The dipole moment μ_z of bismuthine from energy bounds alone

Bismuthine, BiH₃, has three equal bonds from Bi, spaced evenly about the z axis at the polar angle ∠HBiz, one of them in the yz plane. It has Bi–H = 1.81 Å and ∠HBiz = 55°. Ĥ is the Coulomb Hamiltonian of 8 electrons (18 more are frozen) in 8 orbitals: 4a₁² 4e⁴ 5a₁² of Hartree–Fock (RHF) in def2-TZVP (whose core potential replaces a further 60 electrons, not counted in the labels), and the span of their 4 most occupied MP2 natural virtuals. Its rounded integrals define a finite-basis problem, not the continuum one. Energies are in mEh, with totals counted from E(RHF) = −215.263 Eh. The Fock levels are 4a₁ −776, 4e −435, 5a₁ −367, 5e 230, 6a₁ 355 and 7a₁ 456. Percentages are uncertified weights of vectors in excitations i → a of the RHF determinant (only the largest are listed).

ψ is the lowest of 924 ¹A′ states (in Cs), and A is the dipole moment μ_z, Σqz over all charges q, about the centre of nuclear charge (in D). Operators are projected on these states. Enclose ⟨A⟩ in ψ from the concavity of the lowest energy of Ĥ + λA, using a sharp floor under the second level and these trial states, found anew at each λ in fixed orbitals: configuration interaction truncated by excitation rank. Bounds are rounded outwards. Widths are taken from the printed bounds; other table entries, intermediate steps and diagnostics use unrounded values.

As exceptions, the worked example's bounds on ⟨A⟩, its δ, each λ* and ratios quoted in the text come from the printed numbers. The Ritz bound U is rounded up, and Temple's L down.

Shell by shell, RHF gives 13.263 (frozen electrons) − 2×1.338 (4a₁) − 4×3.056 (4e) + 2×0.162 (5a₁) ≈ −1.31. A's spectrum lies between A₋ = −26 and A₊ = 24.1. With ψ as a trial state, the lowest ¹A′ level of Ĥ + λ(A + 1.3) obeys E₀(λ) ≤ E₀(0) + λ(⟨A⟩ + 1.3). So ⟨A⟩ is enclosed by a Ritz bound U ≥ E₀(0) and Temple's L = E − σ²/(β − E) ≤ E₀(±λ), where E and σ are a trial state's mean energy and spread. β is the second level (at λ = 0, 74% 5a₁ → 5e) rounded down, and is proved by an untimed Cholesky factorization after lifting the lowest state. λ is in mEh per D.

CISDT (299 functions) has U = −58.9. At λ = 10, L = −65.53 − 60.996²/(287 + 65.53) ≈ −76.1, so ⟨A⟩ ≥ −1.3 + (−76.1 + 58.9)/10 ≈ −3.1. At λ = −10, L = −67.51 − 64.463²/(282 + 67.51) > −79.5, so ⟨A⟩ ≤ −1.3 + (−58.9 + 79.5)/10 ≈ 0.8.
λ | E | σ | β | L | ⟨A⟩
−50 | −247.8 | 53.4 | 109 | −255.8 | ≤ 2.7
−20 | −91.1 | 60.5 | 259 | −101.6 | ≤ 0.9
−10 | −67.5 | 64.5 | 282 | −79.5 | ≤ 0.8
−5 | −61.3 | 65.1 | 288 | −73.5 | ≤ 1.7
−2 | −59.5 | 64.9 | 290 | −71.6 | ≤ 5.1
0 | −59.0 | 64.6 | 291 | −70.9 | –
2 | −59.1 | 64.2 | 291 | −70.9 | ≥ −7.3
5 | −60.4 | 63.2 | 291 | −71.8 | ≥ −3.9
10 | −65.5 | 61.0 | 287 | −76.1 | ≥ −3.1
20 | −87.1 | 55.5 | 270 | −95.8 | ≥ −3.2
50 | −238.9 | 50.5 | 141 | −245.7 | ≥ −5.1

Summed over excited states, the uncertified curvature −E₀″(0) is χ = 2×3.03²/501 (40% 4e → 5e) + 2×1.18²/608 (42% 4e² → 5e²) + 2×5.72²/631 (69% 5a₁ → 7a₁) + … ≈ 0.149. If the uncertainty δ = U − L(0) = 12.0 and χ stayed constant, ±λ would give a width of 2δ/λ + χλ, which is least, 3.8, at λ* = √(24.0/0.149) ≈ 13. Of the actual 3.9, rounding aside, about 48% comes from the errors of L, 40% from curvature and the rest from the error of U. Upper bounds E cannot replace L: doing so at λ = ±0.1 would claim [−1.208, −1.193], and miss the true −1.183.

For each trial space, trying round λ in a range set by λ*, the excitation gap and A's spread, and with the width in units of 0.129, the distance from RHF's −1.312 to the uncertified true −1.183:
trial | dimension | ms each | δ | λ* | best λ tried | lower | upper | width
RHF | 1 | <0.1 | 210 | 53 | ±20 | −17 | 15 | 250
CISD | 87 | 0.5 | 14 | 14 | ±10 | −3.7 | 1.3 | 39
CISDT | 299 | 3 | 12 | 13 | ±10 | −3.1 | 0.8 | 30
CISDTQ | 625 | 19 | 0.31 | 2.0 | ±2 | −1.50 | −0.88 | 4.8
CISDTQ5 | 837 | 50 | 0.19 | 1.6 | ±2 | −1.43 | −0.94 | 3.8
CISDTQ56 | 913 | 67 | 0.00073 | 0.099 | ±0.1 | −1.199 | −1.168 | 0.24

From CISDT to CISDTQ56, δ shrinks 16000-fold and the width 130-fold. The RHF value, −1.3122, is first excluded by CISDTQ56, and that proves that correlation in this space raises ⟨A⟩ by 0.113 to 0.145 D. ⟨A⟩ is negative, as CISDTQ is the first to prove. Of the uncertified shift, 0.129, changes of occupation (chiefly 4e −0.082, 5a₁ −0.042, 5e +0.088, 6a₁ +0.034 and 7a₁ +0.008) supply 0.073. The other 0.056 is off-diagonal, A_pq times the density matrix, with its largest terms from 4e–5e (4×2.58×0.0232 ≈ 0.24), 5a₁–6a₁ (2×2.42×(−0.0215) ≈ −0.10) and 5a₁–7a₁ (2×3.16×(−0.0153) ≈ −0.097).

Varying ∠HBiz, with new orbitals, CISDTQ56 gives:
∠HBiz | RHF value | β − U | δ | λ | lower | upper
55° | −1.31 | 352 | 0.00073 | ±0.1 | −1.199 | −1.168
65° | −0.58 | 343 | 0.00072 | ±0.1 | −0.584 | −0.557
75° | 0.15 | 238 | 0.0011 | ±0.2 | 0.046 | 0.080

So ⟨A⟩ rises at each step from 55° to 75°, and it has opposite signs at 65° and 75°.